Bounds on the lowest ²Σ⁺ and ⁴Σ⁺ levels of BeLiHe⁶⁺ (line, R = 0.8 bohr)

Three electrons move in the continuum around fixed nuclei: Li, Be and He lie on a line in that order, with spacing R, where R = 0.8. In atomic units Ĥ = h₁ + h₂ + h₃ + 1/r₁₂ + 1/r₁₃ + 1/r₂₃, with h = −∇²/2 − 3/r_Li − 4/r_Be − 2/r_He. Energies omit the nuclear repulsion, 8/0.8 + 12/0.8 + 6/1.6 = 28.75. The point group is C∞v, of whose rotations about the z axis only multiples of 45° are used to sort the states. In each of the sectors ²Σ⁺ (totally symmetric) and ⁴Σ⁺, the levels are E₀ ≤ E₁ ≤ …, with each multiplet counted once. Enclose E₀.

Bounds are rounded outwards (lower ones and ρ down, upper ones up). Percentage gaps come from the printed numbers.

The simplest bound unites the centres. With the hydrogen-like g_A = −∇²/2 − 9/r_A, h = (1/3)g_Li + (4/9)g_Be + (2/9)g_He, so dropping the repulsion and filling each g's shells gives at least −91.125 for doublets (1s² 2s) and −60.75 for quartets (1s 2s 2p). The states of h below −1.96 are counted by the eigenvalues above 1 of its Birman–Schwinger kernel. Expanding that in 1950 Sturmians, with a bound on the rest, shows that eigenvalue number 31 is at most 0.977, so there are only 30: 10×σ + 6×π + 3×δ + φ. Gaussian orbitals |i⟩ approximate those, and 5×σ + 3×π + δ more allow for correlation. Bounds on their residuals prove h ≥ Σ eᵢ|i⟩⟨i| − 1.96(1 − P), where P projects on all 43. These are the main ones used below, with their radius about the centre of charge, their mean inverse distance from each kind of centre (which shows where they sit) and their e:

orbital | √⟨r²⟩ | ⟨1/r_Li⟩ | ⟨1/r_Be⟩ | ⟨1/r_He⟩ | e
1σ | 0.447 | 1.44 | 3.88 | 1.21 | −14.386
2σ | 0.813 | 2.91 | 1.56 | 0.96 | −9.931
3σ | 1.03 | 0.96 | 1.57 | 2.26 | −7.334
1π | 0.936 | 1.06 | 1.38 | 0.91 | −6.545
4σ | 1.3 | 1.01 | 1.03 | 0.87 | −4.996
5σ | 1.7 | 1.02 | 0.85 | 0.62 | −4.169
1δ | 1.5 | 0.70 | 0.79 | 0.66 | −3.736
6σ | 2.1 | 0.54 | 0.78 | 0.81 | −3.410
1φ | 2.3 | 0.48 | 0.50 | 0.46 | −2.331

Without repulsion a configuration has its bare energy, the sum of its e. Bazley's projection restores part of the repulsion: by Cauchy–Schwarz, 1/r₁₂ is at least the operator that is (Q r₁₂ Q)⁻¹ on a set Q of orbital pairs and 0 elsewhere. One use of it is to split Ĥ into pairs, as half the sum of hᵢ + hⱼ + 2/rᵢⱼ. Each term is then above −22.062 (³Σ⁺) as a triplet and −24.749 (¹Σ⁺) as a singlet. That gives (3/4)(−22.062 − 24.749) ≥ −35.109 for doublets, which have on average 3/2 pairs of each kind, and (3/2)(−22.062) ≥ −33.093 for quartets, whose three pairs are all triplets. With the three projected repulsions kept together, a state with an electron outside P is only known to lie above the other two electrons' bound plus that electron's −1.96. That is a ceiling on the bounds, at −26.665 − 1.96 = −28.625 for doublets and −23.171 − 1.96 = −25.131 for quartets. With all pairs in Q, the sectors with the lowest bounds are:

sector | lowest configuration | bare | configurations | E₀ ≥
²Σ⁺ | (1σ)² 2σ | −14.386 − 14.386 − 9.931 = −38.703 | 2990 | −34.140
²Π | (1σ)² 1π | −14.386 − 14.386 − 6.545 = −35.317 | 4382 | −31.000
²Δ | (1σ)² 1δ | −14.386 − 14.386 − 3.736 = −32.508 | 3284 | −29.021
²Φ | (1σ)² 1φ | −14.386 − 14.386 − 2.331 = −31.103 | 2238 | ceiling
⁴Σ⁺ | 1σ 2σ 3σ | −14.386 − 9.931 − 7.334 = −31.651 | 1265 | −28.702
⁴Π | 1σ 2σ 1π | −14.386 − 9.931 − 6.545 = −30.862 | 2070 | −27.688
⁴Δ | 1σ 2σ 1δ | −14.386 − 9.931 − 3.736 = −28.053 | 1523 | −25.575
⁴Σ⁻ | 1σ (1π)² | −14.386 − 6.545 − 6.545 = −27.476 | 1020 | ceiling
⁴Φ | 1σ 2σ 1φ | −14.386 − 9.931 − 2.331 = −26.648 | 1030 | ceiling

The next bare energies in ²Σ⁺ are (1σ)² 3σ at −36.106, 1σ (2σ)² at −34.248 and (1σ)² 4σ at −33.768. The next bare energies in ⁴Σ⁺ are 1σ 2σ 4σ at −29.313, 1σ 2σ 5σ at −28.486 and 1σ 2σ 6σ at −27.727. With Q limited to pairs of the lowest orbitals (46 s in all), the ceiling and the first two levels' bounds are:

orbitals | ²Σ⁺ ceiling | E₀ ≥ | E₁ ≥ | ⁴Σ⁺ ceiling | E₀ ≥ | E₁ ≥
2 | −28.915 | −34.655 | −34.290 | −25.242 | −30.617 | −28.279
3 | −28.844 | −34.553 | −32.247 | −25.214 | −28.942 | −28.251
5 | −28.832 | −34.541 | −32.234 | −25.214 | −28.942 | −28.251
8 | −28.819 | −34.517 | −32.218 | −25.212 | −28.937 | −27.422
13 | −28.807 | −34.457 | −32.196 | −25.191 | −28.892 | −26.722
18 | −28.789 | −34.430 | −32.134 | −25.185 | −28.854 | −26.681
30 | −28.778 | −34.404 | −32.108 | −25.178 | −28.834 | −26.671
36 | −28.760 | −34.349 | −32.065 | −25.165 | −28.794 | −26.617
43 | −28.625 | −34.140 | −31.844 | −25.131 | −28.702 | −26.567

For a normalized ψ of K symmetrized correlated Gaussians, λ = ⟨Ĥ⟩ is an upper bound and r = (Ĥ − λ)ψ is the residual. If λ < ρ ≤ E₁, then (Ĥ − E₀)(Ĥ − ρ) ≥ 0, which gives Temple's E₀ ≥ λ − ‖r‖²/(ρ − λ). Even with half its kinetic energy, h is certified to stay above −24. So with T the electrons' kinetic energy and any s > 0, Ĥ + c ≥ (T + s)/2 for c = 72 + s/2. Dividing the product by Ĥ + c discounts the residual's short wavelengths, and gives the weighted bound E₀ ≥ λ − μ(ρ + c)/(ρ − λ) for a certified μ ≥ 2⟨r|(T + s)⁻¹|r⟩. Both norms are rounded up far enough to cover the rounding of λ.

²Σ⁺ has ρ = −31.85, s = 20 and c = 82:

K | λ | ‖r‖² | μ | Temple's bound | weighted bound | seconds
4 | −33.021 | 154 | 1.08 | −164.6 | −79.274 | 0.3
8 | −33.514 | 96.4 | 0.446 | −91.5 | −46.956 | 0.7
16 | −33.762 | 75.7 | 0.239 | −73.4 | −40.031 | 1.7
32 | −33.863 | 52.4 | 0.0866 | −59.9 | −36.021 | 4.0
64 | −33.901 | 32.1 | 0.0273 | −49.6 | −34.569 | 13
128 | −33.911 | 15.0 | 0.00661 | −41.19 | −34.072 | 47
256 | −33.9143 | 7.28 | 0.00143 | −37.45 | −33.9491 | 180

In the last row ρ − λ = 2.0643, so the weighted bound subtracts 0.00143·50.15/2.0643 ≤ 0.0348.

⁴Σ⁺ has ρ = −26.567, s = 20 and c = 82:

K | λ | ‖r‖² | μ | Temple's bound | weighted bound | seconds
4 | −28.043 | 122 | 0.812 | −110.7 | −58.539 | 0.3
8 | −28.366 | 85.6 | 0.379 | −76.0 | −40.045 | 0.6
16 | −28.545 | 62.4 | 0.166 | −60.1 | −33.198 | 1.7
32 | −28.619 | 38.8 | 0.0588 | −47.6 | −30.208 | 4.6
64 | −28.645 | 20.6 | 0.0177 | −38.56 | −29.118 | 14
128 | −28.652 | 10.1 | 0.00384 | −33.50 | −28.755 | 47
256 | −28.6537 | 5.75 | 0.000841 | −31.41 | −28.6761 | 180

In the last row ρ − λ = 2.0867, so the weighted bound subtracts 0.000841·55.433/2.0867 ≤ 0.0224.

Here are the lower bounds together. In brackets is each one's gap to the best upper bound, relative to the ionization energy (the ion's ground energy, from a separate trial function, less this level's upper bound: −26.506 + 33.914 = 7.408 for ²Σ⁺) and the mean electron repulsion (2.901 for ⁴Σ⁺).

method | ²Σ⁺ | ⁴Σ⁺
united centres | −91.125 (772%) | −60.75 (1106%)
bare | −38.703 (65%) | −31.651 (103%)
pairs | −35.109 (16%) | −33.093 (153%)
Bazley, 43 orbitals | −34.140 (3.0%) | −28.702 (1.7%)
Temple | −37.45 (48%) | −31.41 (95%)
weighted | −33.9491 (0.47%) | −28.6761 (0.77%)
E₀ ∈ | [−33.9491, −33.9143] | [−28.6761, −28.6537]

⁴Σ⁺ − ²Σ⁺ is in [5.2382, 5.2954], and the first row whose bound on ⁴Σ⁺ proves that order is "bare". Adding 28.75 for the centres puts ²Σ⁺ above −5.200, at least 12.897 above separated ground-state Be²⁺ + Li²⁺ + He²⁺ (at most −(4 − 5/16)² − 9/2 ≤ −18.097, by a screened 1s² trial function). Adding 28.75 for the centres puts ⁴Σ⁺ above 0.073, at least 14.573 above separated ground-state Be³⁺ + Li²⁺ + He⁺ (−8 − 9/2 − 2 = −14.5). The lowest doublet is ²Σ⁺, as the same methods give ²Π ≥ −31.000, ²Δ ≥ −29.021 and at least −28.625 in every other sector. The lowest quartet is ⁴Σ⁺, as the same methods give ⁴Π ≥ −27.688, ⁴Δ ≥ −25.575 and at least −25.131 in every other sector. The last trial functions have these means, which are not bounds (Σ runs over the electrons or their pairs, and equivalent centres are averaged):

state | kinetic energy | r₁₂ | Σ1/rᵢⱼ | Σ1/r_Li | Σ1/r_Be | Σ1/r_He
²Σ⁺ | 19.670 | 0.881 | 4.509 | 5.638 | 8.557 | 3.476
⁴Σ⁺ | 19.912 | 1.25 | 2.901 | 5.207 | 6.790 | 4.343